Free energy of a sixteen-vertex model on the square lattice

Each edge of the infinite square lattice is empty (0) or carries a bond (1). A vertex has Boltzmann weight 3 with no bond or three bonds; 1 with one bond or four bonds; 2 with two bonds at a right angle; and is otherwise forbidden. Bound κ = lim Z^(1/N), where Z sums these weights on a rectangle of N vertices, with the outgoing edges free. The free energy per vertex is −kT ln κ.

Bounds are rounded outwards (lower ones down, upper ones up). Gaps and percentages come from the printed numbers.

Let λₙ and μₙ be the growth factors of Z per row on an open strip and on a cylinder, with rows of n vertices. Building Z column by column instead uses a matrix S that is symmetric, because the weights are mirror symmetric. Rayleigh's principle for S, with half of a strip as trial vector, gives κ^(n−m) ≥ λₙ/λₘ for even m < n, and tr Sⁿ gives κⁿ ≤ μₙ for even n (Calkin–Wilf).

Each growth factor is the top eigenvalue of a transfer matrix T, in which a row stands for the n edges that lead to the next. Rows equivalent under spatial symmetry form one class. Entry (i, j) sums the weights of all rows of class j that can follow one of class i. Rows that are forbidden, or that nothing can follow, are left out.

With no vertices a row is one free edge, so λ₀ = 2.
Strip of 1, on 0, 1: T = [5 8; 8 7], so λ₁ = 6 + √65 ≈ 14.062.
Strip of 2, on 00, 01, 11: T = [17 34 34; 17 50 29; 34 58 25] has the characteristic factor x³ − 92x² − 891x + 12546, so λ₂ ≈ 99.676.
Cylinder of 2, joined both ways round, on 00, 01, 11: T = [11 14 18; 7 24 15; 18 30 19] has the characteristic factor x³ − 54x² + 57x + 2012, so μ₂ ≈ 52.168.
Strip of 3, on 000, 001, 010, 011, 101, 111: T = [56 118 35 146 57 144; 59 112 73 206 54 123; 35 146 25 148 144 115; 73 206 74 176 123 101; 57 108 144 246 51 105; 144 246 115 202 105 88] maps (33, 37, 36, 43, 41, 50) to (23289, 25941, 25475, 30356, 28980, 35385), so 25941/37 ≤ λ₃ ≤ 35385/50. Numerically, λ₃ ≈ 705.54.
Cylinder of 3, on 000, 001, 011, 111: T = [36 75 93 76; 25 81 140 61; 31 140 155 51; 76 183 153 28] maps (19, 21, 25, 28) to (6712, 7384, 8832, 9896), so 7384/21 ≤ μ₃ ≤ 9896/28. Numerically, μ₃ ≈ 352.80.
Strip of 4, on 0000, 0001, 0010, 0011, 0101, 0110, 0111, 1001, 1011, 1111: T = [185 388 244 506 234 157 618 205 490 610; 194 386 370 460 356 309 874 191 440 521; 122 370 248 560 390 161 556 245 862 489; 253 460 560 818 516 244 704 208 728 429; 117 356 390 516 688 312 756 232 758 417; 157 618 322 488 624 178 454 610 978 421; 309 874 556 704 756 227 626 521 846 362; 205 382 490 416 464 610 1042 178 394 445; 245 440 862 728 758 489 846 197 640 366; 610 1042 978 858 834 421 724 445 732 313] maps (24, 27, 26, 31, 29, 31, 36, 30, 35, 42) to (119767, 133337, 131101, 156020, 146400, 154124, 179235, 148568, 174019, 210217), so 133337/27 ≤ λ₄ ≤ 146400/29. Numerically, λ₄ ≈ 4995.2.
Cylinder of 4, on 0000, 0001, 0011, 0101, 0111, 1111: T = [119 328 444 94 524 322; 82 332 484 162 692 259; 111 484 644 268 708 223; 47 324 536 340 788 207; 131 692 708 394 740 186; 322 1036 892 414 744 199] maps (11, 12, 14, 13, 16, 20) to (27507, 30020, 35317, 33077, 40339, 49728), so 49728/20 ≤ μ₄ ≤ 33077/13. Numerically, μ₄ ≈ 2515.5.

Each eigenvalue lies between a Rayleigh quotient and the largest ratio (Tv)ᵢ/vᵢ of a positive vector (Collatz–Wielandt), and what follows uses those enclosures unrounded, or the exact values. The table takes the best m, and gives the least gap so far in ln κ over the estimated entropy, Δ ≈ 1.15 per vertex.
n | m | κ ≥ | κ ≤ | gap/Δ | time
1 | 0 | 7.0311 | – | – | <0.01 s
2 | 0 | 7.0596 | 7.2228 | 2.0% | <0.01 s
3 | 2 | 7.0783 | – | 1.8% | <0.01 s
4 | 2 | 7.0791 | 7.0821 | 0.037% | <0.01 s
5 | 4 | 7.0797 | – | 0.029% | <0.01 s
6 | 4 | 7.079767 | 7.079838 | 0.00087% | <0.01 s
7 | 6 | 7.079784 | – | 0.00066% | <0.01 s
8 | 6 | 7.0797855 | 7.0797875 | 2.5×10⁻⁵% | <0.01 s
9 | 8 | 7.0797860 | – | 1.8×10⁻⁵% | <0.01 s
10 | 8 | 7.079786085 | 7.079786144 | 7.2×10⁻⁷% | 0.02 s

Parity matters here: λ₂/λ₁ = 7.0882 exceeds κ and μ₃^(1/3) = 7.066 is below κ. In ln κ, the row n = 4 lies 0.0084% of Δ below the best lower bound and 0.028% above the best upper one, whereas the naive λ₄^(1/4) = 8.407 lies 15% above the upper.

Altogether 1.9572436932 ≤ ln κ ≤ 1.9572437016. Averaging each vertex weight independently, like Pauling, gives κ ≈ 4 × 28/16 = 7.0000, whose logarithm lies 0.99% of Δ below the lower bound.